Boundary terms in a cluster bound for the periodic Anderson model on the trellis lattice at n = 2

Spin-½ electrons move on an infinite two-dimensional lattice with sites A and B in each cell. Each site i also has a second orbital, labelled i′. Each cell's bonds, with the far end's cell offset in brackets, are of three types:
  α (legs): A–A(1,0), B–B(1,0)
  β (rungs): A–B
  γ (between ladders): B–A(0,1), B–A(1,1)
Each site has five bonds.

  H = −Σ_bonds t T_ij + Σ_sites [U₂ d_i′ + ε′ n_i′ − v T_ii′],

with T_ij = Σ_σ (c†_iσ c_jσ + h.c.), n_i = n_i↑ + n_i↓ and d_i = n_i↑ n_i↓. Here t = 1, U₂ = 6, ε′ = −3 and v = 2. There are n = 2 electrons per site, or 4 per cell, and e is the ground-state energy per site.

Take the clusters I = B00 A01 A11 and II = A00 B00 A10, with sites numbered 1 to 3 in that order. Sites are named by position, so B10 is site B of cell (1,0). Which equalities between the means of equivalent operators raise their lower bound on e most, once the weights of H's own terms are optimized?

Bounds are rounded outwards (lower ones down, upper ones up). Gaps and percentages come from the printed numbers.

Averaging a ground state over the lattice's symmetries keeps its energy and gives equivalent terms equal means. All sites are equivalent. So if a cluster operator h has the same total coefficient, for each type of term, as one cell of H − μ Σ (n_i + n_i′), then 2e − 4μ = ⟨h⟩, which is at least the lowest level λ of h over all sectors of particle number and Sᶻ. Each bound has its own best μ, and a cluster's means refer to a mixture of the lowest states of h with the right density. Cluster I has the bonds α 23, γ 12 13. Cluster II has the bonds α 13, β 12. Equal weights on all their symmetric copies give
  h on I = −(4/9)(T_11′ + T_22′ + T_33′) − (2/3) T_23 − (T_12 + T_13) + (4/3)(d_1′ + d_2′ + d_3′) − (2/3)(n_1′ + n_2′ + n_3′) − μ[(2/9)(n_1 + n_1′ + n_2 + n_2′ + n_3 + n_3′)],
  h on II = −(8/9)(T_11′ + T_22′ + T_33′) − (4/3) T_13 − T_12 + (8/3)(d_1′ + d_2′ + d_3′) − (4/3)(n_1′ + n_2′ + n_3′) − μ[(4/9)(n_1 + n_1′ + n_2 + n_2′ + n_3 + n_3′)],
and, adding the two λ, e ≥ −7.5403 at μ ≈ 1.04. The largest sector has 400 states. Some of the means that should agree are (uncertified)
  d_1′ in I 0.104, d_2′ in I 0.211, d_1′ in II 0.093, d_2′ in II 0.144, d_3′ in II 0.116;
  n_1′ in I 1.054, n_2′ in I 1.152, n_1′ in II 1.000, n_2′ in II 1.000, n_3′ in II 1.000;
  T_11′ in I 0.786, T_22′ in I 1.174, T_11′ in II 1.060, T_22′ in II 1.607, T_33′ in II 1.307;
  T_23 in I 0.725, T_13 in II 1.295;
  n_1 in I 0.859, n_2 in I 0.892, n_1 in II 1.000, n_2 in II 1.000, n_3 in II 1.000.
The optimized weights, at μ = 0.11, round to
  h on I = −0.48 T_11′ − 1.72(T_22′ + T_33′)/2 − 1.19 T_23 − 2(T_12 + T_13)/2 + 1.57 d_1′ + 5.56(d_2′ + d_3′)/2 − 0.7 n_1′ − 2.66(n_2′ + n_3′)/2 − 0.18 n_1 − 0.22(n_2 + n_3)/2.
  h on II = −1.68 T_11′ − 0.09 T_22′ − 0.03 T_33′ − 0.81 T_13 − T_12 + 4.56 d_1′ + 0.25 d_2′ + 0.06 d_3′ − 2.67 n_1′ − 0.15 n_2′ − 0.04 n_3′ + 0.16 n_1 + 0.02 n_2.
With 0, 1, 2, … electrons the lowest levels are about 0.00, −2.68, −5.33, −6.83, −7.91, −8.651, −8.671, −8.23, −7.39, −6.01, −4.53, −2.53, −0.39 on I; 0.00, −3.54, −5.69, −6.03, −6.21, −6.265, −6.298, −6.276, −6.23, −6.09, −5.81, −3.57, −0.49 on II. The proved minima give e ≥ [−8.6707 − 6.2981 + 0.11 × 4]/2 = −7.2644. A separate certificate, not shown, has less rounded coefficients, and its own minima over all particle numbers give −7.2643.

Upper bounds come from trial states. Uncorrelated sites, filled at random so as to minimize just the on-site terms, have energy about −5.7720. A Hartree–Fock state in a doubled cell (local spins up to 0.23 per orbital, hardly any net spin) gives e ≤ −6.0729. Separate strips holding 4/5 of the bonds, in matrix-product states of bond dimension 120, give e ≤ −6.2650. A gap is the distance from a lower bound to −6.2650, relative to the energy −5.7720 + 6.2650 = 0.4930 gained over the uncorrelated sites.

If operators F and G are equivalent in the lattice, a multiple of F − G may be added to h, and the best one forces ⟨F⟩ = ⟨G⟩. Below, operators are averaged over the permutations generated by (2 3) in I. We write S_i for the spin at i, X_ij = Σ_σ (c†_iσ c_jσ + h.c.) n_i,−σ and S_ij = ½ c†_i σ c_j + h.c. (σ being the Pauli matrices). For the five types of operator whose means disagree most, among simple ones on up to three orbitals, imposing just the most violated relation gives
  T_1′3′ in II − T_2′3′ in I, with mean 0.284: e ≥ −7.2592;
  n_1 T_1′3 in II − n_2 T_2′3 in I, with mean 0.261: e ≥ −7.2436;
  T_1′3 in II − T_23′ in I, with mean 0.257: e ≥ −7.2416;
  X_1′3 in II − X_2′3 in I, with mean 0.218: e ≥ −7.2358;
  n_3′ T_1′3 in II − n_2′ T_23′ in I, with mean 0.211: e ≥ −7.2545.
Each step below makes such trials and keeps the best, reoptimizing all coefficients. An arrow is a translation, and ~ another symmetry.
step | F | G | their sites | ⟨F⟩, ⟨G⟩ before | both after | lower bound | its rise as a share of the starting gap
1 | X_1′3 in II | X_2′3 in I | A00 A10 → A01 A11 | 0.155, −0.063 | −0.021 | −7.2358 | 2.9%
2 | n_1′ T_13′ in II | n_2′ T_23′ in I | A00 A10 → A01 A11 | 0.171, −0.113 | −0.049 | −7.2172 | 1.9%
3 | X_1′2 in II | X_2′1 in II | A00 B00 ~ B00 A00 | 0.099, −0.042 | 0.026 | −7.2087 | 0.9%
4 | n_2′ S_3·S_3′ in I | n_1′ S_3·S_3′ in II | A01 A11 → A00 A10 | −0.270, −0.362 | −0.279 | −7.2011 | 0.8%
5 | n_1 T_1′3 in II | n_2 T_2′3 in I | A00 A10 → A01 A11 | −0.411, −0.492 | −0.459 | −7.1983 | 0.3%
6 | n_3 T_1′3′ in II | n_2 T_2′3′ in I | A10 A00 ~ A01 A11 | −0.421, −0.511 | −0.489 | −7.1969 | 0.1%
7 | X_23′ in II | X_32′ in II | B00 A10 ~ A10 B00 | −0.00009, −0.112 | −0.039 | −7.1962 | 0.1%
8 | S_2′·S_23 in I | S_1′·S_13 in II | A01 A11 → A00 A10 | 0.097, 0.055 | 0.083 | −7.1924 | 0.4%
9 | S_2′·S_12 in II | S_1′·S_12 in II | B00 A00 ~ A00 B00 | 0.095, 0.052 | 0.064 | −7.1902 | 0.2%

At step 4 the largest mismatch, 0.112 between X_3′1′ in II and X_1′3′ in II, would have gained 0.0019, against 0.0076 for the one kept.

Optimizing the weights of H's terms imposes 17 relations and gives −7.2643. Whole families (on any orbitals, primed or not), with P_ij = c†_i↑ c†_i↓ c_j↓ c_j↑ + h.c., Y_ij = Σ_σ (c†_iσ c_jσ + h.c.)(n_i,−σ − n_j,−σ)² and R_kij = c†_k↑ c†_k↓ (c_i↓ c_j↑ + c_j↓ c_i↑) + h.c., add to that:
family | more relations | lower bound | share of that gap closed
+ X_ij | 28 | −7.2023 | 6.2%
+ S_k·S_ij | 30 | −7.2049 | 5.9%
+ n_k T_ij | 30 | −7.2055 | 5.9%
+ T_ij | 6 | −7.2098 | 5.5%
+ d_k T_ij | 30 | −7.2168 | 4.8%
+ n_k S_i·S_j | 30 | −7.2237 | 4.1%
+ R_kij | 30 | −7.2247 | 4.0%
+ Y_ij | 11 | −7.2294 | 3.5%
+ d_k S_i·S_j | 30 | −7.2295 | 3.5%
+ S_i·S_j | 11 | −7.2420 | 2.2%
+ n_i d_j | 28 | −7.2440 | 2.0%
+ P_ij | 11 | −7.2494 | 1.5%
+ d_i d_j | 11 | −7.2499 | 1.4%
+ n_i n_j | 11 | −7.2510 | 1.3%
+ d_i | 4 | −7.2573 | 0.7%
+ n_k n_i n_j | 10 | −7.2589 | 0.5%
+ the families on up to two orbitals together | 121 | −7.1791 | 8.5%
The first eight families' largest mismatches at the optimized weights are X_1′3 in II 0.155 against X_2′3 in I −0.063; S_3′·S_1′3 in II 0.333 against S_1′·S_13′ in II 0.151; n_1 T_1′3 in II −0.258 against n_2 T_2′3 in I −0.519; T_1′3′ in II −0.299 against T_2′3′ in I −0.583; d_2 T_33′ in I 0.258 against d_3 T_11′ in II 0.163; n_2 S_2′·S_3′ in I −0.139 against n_1 S_1′·S_3′ in II −0.276; R_31′3′ in II 0.018 against R_22′3′ in I −0.081; Y_33′ in II 1.110 against Y_11′ in I 0.964.
The last row took 70 s from a warm start, and the nine chosen relations reach 87% of its gain over their starting point.

The gap 0.9141 of the best bound splits among the terms of H by the difference of their uncertified means:
term | coefficient per site | mean in the bound | in the best trial state | part of the gap
d_i′ | 6 | 0.1604 | 0.1557 | −0.028
n_i′ | −3 | 1.0662 | 1.0159 | 0.151
T_ii′ | −2 | 1.3122 | 1.6310 | −0.638
T_ij on α bonds | −1 | 0.9215 | 0.4464 | 0.475
T_ij on β bonds | −0.5 | 0.9416 | 0.0000 | 0.471
T_ij on γ bonds | −1 | 0.9263 | 0.4437 | 0.483

Result: −7.1791 ≤ e ≤ −6.2650, a gap of 185%. The lower bound comes from adding the families on up to two orbitals together, by a separate certificate that is not shown. The best mean-field energy found, −6.0729, is too high by 0.1921 to 1.1062.